Stability against breakup of charges (−1, +2, −1, +2, −1) of masses (3, 2, 2, 1, 1) in a plane

Five point charges move in a continuous plane, with H = Σ pᵢ²/2mᵢ + Σᵢ<ⱼ qᵢqⱼ/rᵢⱼ and ħ = 1. Particles 1 to 5 have charges −1, +2, −1, +2, −1 and masses 3, 2, 2, 1, 1. E is the bottom of the spectrum, at zero total momentum. Labels such as 12 name groups of particles. Is there a bound state, and by how much?

All bounds are rounded outwards (lower ones down, upper ones up), with T and the required −V rounded up. Percentages come from the printed numbers and, except the first trial function's, are rounded down.

By the HVZ theorem the continuum starts at the lowest breakup into two fragments. A trial energy proves binding only against lower bounds on those. A fragment with no attraction counts as 0, and a pair with attraction −g/r and ν = 1/mᵢ + 1/mⱼ has −2g²/ν. Triples are bounded below by a verified local energy (Barta) or by their pairs, and quadruples by a splitting into triples. Upper bounds come from Gaussians or from their own breakups. Rounded outwards:
12: g = 2, ν = 5/6, energy −9.6
14: g = 2, ν = 4/3, energy −6
23: g = 2, ν = 1, energy −8
25: g = 2, ν = 1.5, energy [−5.3334, −5.3333]
34: g = 2, ν = 1.5, energy [−5.3334, −5.3333]
45: g = 2, ν = 2, energy −4
123: [−13.4687, −13.4062], at least 39% below its pair 12
124: [−9.6153, −9.6000], not shown to be below its pair 12
125: [−11.7039, −11.6484], at least 21% below its pair 12
134: [−8.9036, −8.8655], at least 47% below its pair 14
145: [−7.8406, −7.8049], at least 30% below its pair 14
234: [−8.0132, −8.0000], not shown to be below its pair 23
235: [−10.2109, −10.1709], at least 27% below its pair 23
245: [−5.3430, −5.3333], not shown to be below its pair 25
345: [−7.2127, −7.1806], at least 34% below its pair 34
1234: [−17.3600, −14.9333]
1235: [−14.0264, −13.4361]
1245: [−14.5421, −13.6000]
1345: [−9.6200, −8.9488]
2345: [−13.1191, −12.0000]

The breakups are:
fragments | their charges | energy
123 + 45 | 0, +1 | [−17.4687, −17.4062]
125 + 34 | 0, +1 | [−17.0373, −16.9817]
345 + 12 | 0, +1 | [−16.8127, −16.7806]
235 + 14 | 0, +1 | [−16.2109, −16.1709]
145 + 23 | 0, +1 | [−15.8406, −15.8049]
1234 + 5 | +2, −1 | [−17.3600, −14.9333]
134 + 25 | 0, +1 | [−14.2370, −14.1988]
1245 + 3 | +2, −1 | [−14.5421, −13.6000]
1235 + 4 | −1, +2 | [−14.0264, −13.4361]
2345 + 1 | +2, −1 | [−13.1191, −12.0000]
124 + 35 | +3, −2 | [−9.6153, −9.6000]
1345 + 2 | −1, +2 | [−9.6200, −8.9488]
234 + 15 | +3, −2 | [−8.0132, −8.0000]
245 + 13 | +3, −2 | [−5.3430, −5.3333]
135 + 24 | −3, +4 | 0
The lowest is 123 + 45.

A first trial function is exp(−Σ aᵢⱼrᵢⱼ²), with a₁₂ = 8.8, a₁₄ = 0.024, a₂₃ = 0.042, a₂₅ = 0.92, a₃₄ = 2.8, a₄₅ = 0.011 and the rest zero. Its kinetic energy is Σaν ≈ (8.8 × 5/6 + 0.024 × 4/3 + 0.042 × 1 + 0.92 × 1.5 + 2.8 × 1.5 + 0.011 × 2) ≈ 13.01. Each ⟨1/r⟩ is √(2π/Ω), where Ω is the pair's resistance in a network of conductances aᵢⱼ: Ω₁₂ = 0.1134, Ω₁₃ = 13.14, Ω₁₄ = 13.17, Ω₁₅ = 1.189, Ω₂₃ = 13.09, Ω₂₄ = 13.13, Ω₂₅ = 1.076, Ω₃₄ = 0.3547, Ω₃₅ = 13.86, Ω₄₅ = 13.89. The potential energy is −2 × 7.444 + 0.6915 − 2 × 0.6907 + 2.299 − 2 × 0.6928 + 4 × 0.6918 − 2 × 2.416 − 2 × 4.209 + 0.6733 − 2 × 0.6726 ≈ −25.82. The total, about −12.81, is 27% short of −17.4687.

Sums of such Gaussians, with every aᵢⱼ locally optimized as a random search adds terms, under a growing cap on their widths, give in ball arithmetic the upper bounds U. Margins are relative, and rounded down.
Gaussians | U | margin below −17.4687 | below −17.4062 (no proof) | seconds
1 | −12.88 | −26.3% | −26.1% | 0.05
4 | −16.15 | −7.55% | −7.22% | 0.2
12 | −17.16 | −1.77% | −1.42% | 0.9
35 | −18.5713 | 6.31% | 6.69% | 2.1
100 | −18.8831 | 8.09% | 8.48% | 5.4
300 | −18.9522 | 8.49% | 8.88% | 23

U first passes −17.4687 with 35 Gaussians. The system is bound, by at least 1.48. A separate splitting of H into triples gives E ≥ −25.608, so the binding energy is at most 8.21.

In the last trial state (⟨1/r⟩ is rounded so as to raise the energy, and ⟨r⟩ is uncertified):
pairs | qᵢqⱼ | ⟨1/r⟩ | ⟨r⟩ | ⟨r⟩ of the pair alone
12 | −2 | 7.7139 | 0.281 | 0.208
13 | +1 | 3.7792 | 0.433 | –
14 | −2 | 3.7869 | 0.519 | 0.333
15 | +1 | 2.9255 | 0.563 | –
23 | −2 | 5.7741 | 0.372 | 0.250
24 | +4 | 2.4460 | 0.592 | –
25 | −2 | 3.6738 | 0.535 | 0.375
34 | −2 | 4.0243 | 0.492 | 0.375
35 | +1 | 2.7453 | 0.590 | –
45 | −2 | 3.5959 | 0.531 | 0.500
Its potential energy is thus V ≤ −37.903, and its kinetic energy is found to be T ≤ 9.3921/m₁ + 12.042/m₂ + 6.0097/m₃ + 4.1036/m₄ + 2.6923/m₅. For other masses the same state, best dilated, gives E ≤ −V²/(4T). That proves binding if it's below each breakup whose fragments don't have opposite charges, since a 1/r tail binds any that do. For a fragment of three or more, lighter particles keep the lower bound, and ones f times as heavy at worst multiply it by f. For example:
change | T | E ≤ | those breakups ≥ | verdict
m₁ × 0.8 | 19.736 | −18.198 | −17.469 (123 + 45) | bound
m₁ × 1.25 | 18.327 | −19.597 | −20.836 (123 + 45) | undecided
m₂ × 0.8 | 20.458 | −17.555 | −17.469 (123 + 45) | bound
m₂ × 1.25 | 17.749 | −20.235 | −20.836 (123 + 45) | undecided
m₃ × 0.8 | 19.704 | −18.227 | −17.469 (123 + 45) | bound
m₃ × 1.25 | 18.352 | −19.570 | −20.836 (123 + 45) | undecided
m₄ × 0.8 | 19.979 | −17.976 | −17.025 (123 + 45) | bound
m₄ × 1.25 | 18.132 | −19.808 | −18.616 (12 + 345) | bound
m₅ × 0.8 | 19.626 | −18.300 | −17.038 (125 + 34) | bound
m₅ × 1.25 | 18.414 | −19.504 | −19.964 (125 + 34) | undecided
At the original masses it's enough that −V ≥ 36.392 > √(4 × 18.953 × 17.4687). The repulsions add up to at most 19.24 and can only raise thresholds, so they could all be 7.8% stronger.